A particle in a floor plan of 13 rectangles

· · · · · A ·
· · · · · B C
· · · D E F G
H I J K L M ·

The columns are 2, 1, 2, 1, 3, 1 and 2 wide, and the rows, from the top, 2, 1, 3 and 2 high. Bound the lowest eigenvalue λ of the continuum −∇² in the lettered region, with ψ = 0 on its walls. Which shared edges matter most to the lower bound?

Bounds are rounded outwards (lower ones down, upper ones up). Gaps and losses come from the printed bounds.

Enlarging the region lowers λ, so the enclosing 12×8 box gives λ ≥ π²(1/144 + 1/64) ≥ 0.2227. Rounding it into a disc of the same area 46 also lowers it (Faber–Krahn), so λ ≥ 2.4048²π/46 ≥ 0.3949. Along a wall-to-wall chord of length ℓ, the kinetic energy is at least π²/ℓ² per unit probability. Summed over the axis-parallel chords through a point, 1/ℓ² is 1/100 + 1/64 = 41/1600 in M; 1/64 + 1/49 = 113/3136 in F; 1/100 + 1/25 = 1/20 in K and L; 1/49 + 1/25 = 74/1225 in D and E; 1/49 + 1/16 = 65/784 in G; 1/64 + 1/9 = 73/576 in B; and no less in A, C, H, I and J. So λ ≥ 41π²/1600 ≥ 0.2529.

The inscribed 5×5 rectangle DEFKLM gives λ ≤ 2π²/25 ≤ 0.7896. A better trial state mixes the normalized ground states of three rectangles, each extended by zero: u₁ on DEFKLM (5×5, level 0.7896), u₂ on DEFG (7×3, level 1.299) and u₃ on BCFG (3×4, level 1.714). Where they overlap, (∫uᵢuⱼ, ∫∇uᵢ·∇uⱼ) is (0.629, 0.376) for u₁u₂; (0.0320, −0.156) for u₁u₃; (0.443, 0.363) for u₂u₃. These are rounded to the safe side, and ψ = 5u₁ + u₂ + u₃ has ∫ψ² ≥ 34.496 and ∫|∇ψ|² ≤ 25.679, so λ ≤ 0.7445.

Hersch's method gives each shared edge its own number p, and adds p∫ψ² over that edge to the energy on one side and −p∫ψ² on the other, which changes nothing in total. Each rectangle then separates into intervals with these Robin coefficients at their ends (∞ at walls), and λ is at least the lowest rectangle's level. The table gives each interval's two coefficients and its ground state, with rounded constants and coordinates measured within the rectangle, and adds up the exact levels, each rounded down.

rectangle | x ends: ground state | y ends: ground state | level ≥
A | (∞, ∞): sin(πx) | (−3.03, ∞): sinh(3.03(2−y)) | 9.869 − 9.181 = 0.688
B | (∞, 0.17): sin(1.67x) | (−1.52, 3.03): sinh(1.46(1−y) + 0.53) | 2.795 − 2.145 = 0.650
C | (−0.17, ∞): sin(0.659(2−x)) | (−0.92, ∞): sin(0.486(1−y)) | 0.434 + 0.236 = 0.670
D | (∞, −0.82): sin(0.722x) | (−0.18, ∞): sin(0.374(3−y)) | 0.520 + 0.139 = 0.659
E | (0.82, 0.19): sin(0.475x + 0.53) | (0.25, ∞): sin(0.647(3−y)) | 0.225 + 0.418 = 0.643
F | (−0.19, 0.5): cos(0.441x + 0.41) | (0.78, 1.52): sin(0.672(3−y) + 0.42) | 0.194 + 0.451 = 0.645
G | (−0.5, ∞): (2−x) | (∞, 0.92): sin(0.807y) | 0.651
H | (∞, −1.36): sinh(1.35x) | (∞, ∞): sin(πy/2) | −1.817 + 2.467 = 0.650
I | (1.36, −1.35): sinh(1.35x + 2.8) | (∞, ∞): sin(πy/2) | −1.821 + 2.467 = 0.646
J | (1.35, −1.35): exp(1.35x) | (∞, ∞): sin(πy/2) | −1.823 + 2.467 = 0.644
K | (1.35, −0.64): sinh(0.353x + 0.27) | (∞, 0.18): sin(0.886y) | −0.125 + 0.784 = 0.659
L | (0.64, 0.59): cos(0.557x − 0.86) | (∞, −0.25): sin(0.583y) | 0.309 + 0.339 = 0.648
M | (−0.59, ∞): sin(1.06(1−x)) | (∞, −0.78): sinh(0.686y) | 1.133 − 0.471 = 0.662

Hence λ ≥ 0.643, set by E. Subdividing tightens this. Each row below uses the optimal p on its grid for the lower bound, and Rayleigh–Ritz with piecewise biquadratic functions for the upper one. Graded parts grow as 1:3:5:… from both ends.

parts per side | numbers p | functions | lower | upper | gap/upper | time
1 | 15 | 31 | 0.646 | 0.703 | 8.1% | 10 ms
2 equal | 82 | 165 | 0.667 | 0.694 | 3.9% | 20 ms
4 equal | 372 | 745 | 0.679 | 0.692 | 1.9% | 40 ms
8 equal | 1576 | 3153 | 0.6852 | 0.6905 | 0.77% | 0.2 s
8 graded | 1576 | 3153 | 0.6872 | 0.6900 | 0.41% | 0.2 s
16 graded | 6480 | 12961 | 0.68910 | 0.68987 | 0.11% | 0.8 s

The certificate's 0.643 closes 84% of the gap between Faber–Krahn's 0.3949 and the upper bound 0.68987.

The undivided rectangles give 0.6469 with optimal p. Here one edge at a time is held at p = 0, a plain Neumann cut, and the others are re-optimized.

edge | size of its best p | λ ≥ | loss
D–E | 0.83 | 0.5519 | 0.0950
F–G | 0.50 | 0.5670 | 0.0799
E–L | 0.25 | 0.5719 | 0.0750
B–F | 1.52 | 0.5985 | 0.0484
E–F | 0.19 | 0.6061 | 0.0408
K–L | 0.65 | 0.6098 | 0.0371
F–M | 0.78 | 0.6126 | 0.0343
L–M | 0.60 | 0.6146 | 0.0323
C–G | 0.93 | 0.6183 | 0.0286
J–K | 1.35 | 0.6257 | 0.0212
A–B | 3.04 | 0.6447 | 0.0022
D–K | 0.18 | 0.6460 | 0.0009
B–C | 0.17 | 0.6466 | 0.0003
I–J | 1.35 | 0.6468 | 0.0001

No other edge costs more than the last row. The largest p, 3.04 at A–B, isn't the most needed: its two rectangles hold 0.1% of the best trial state, and those of D–E hold 58%.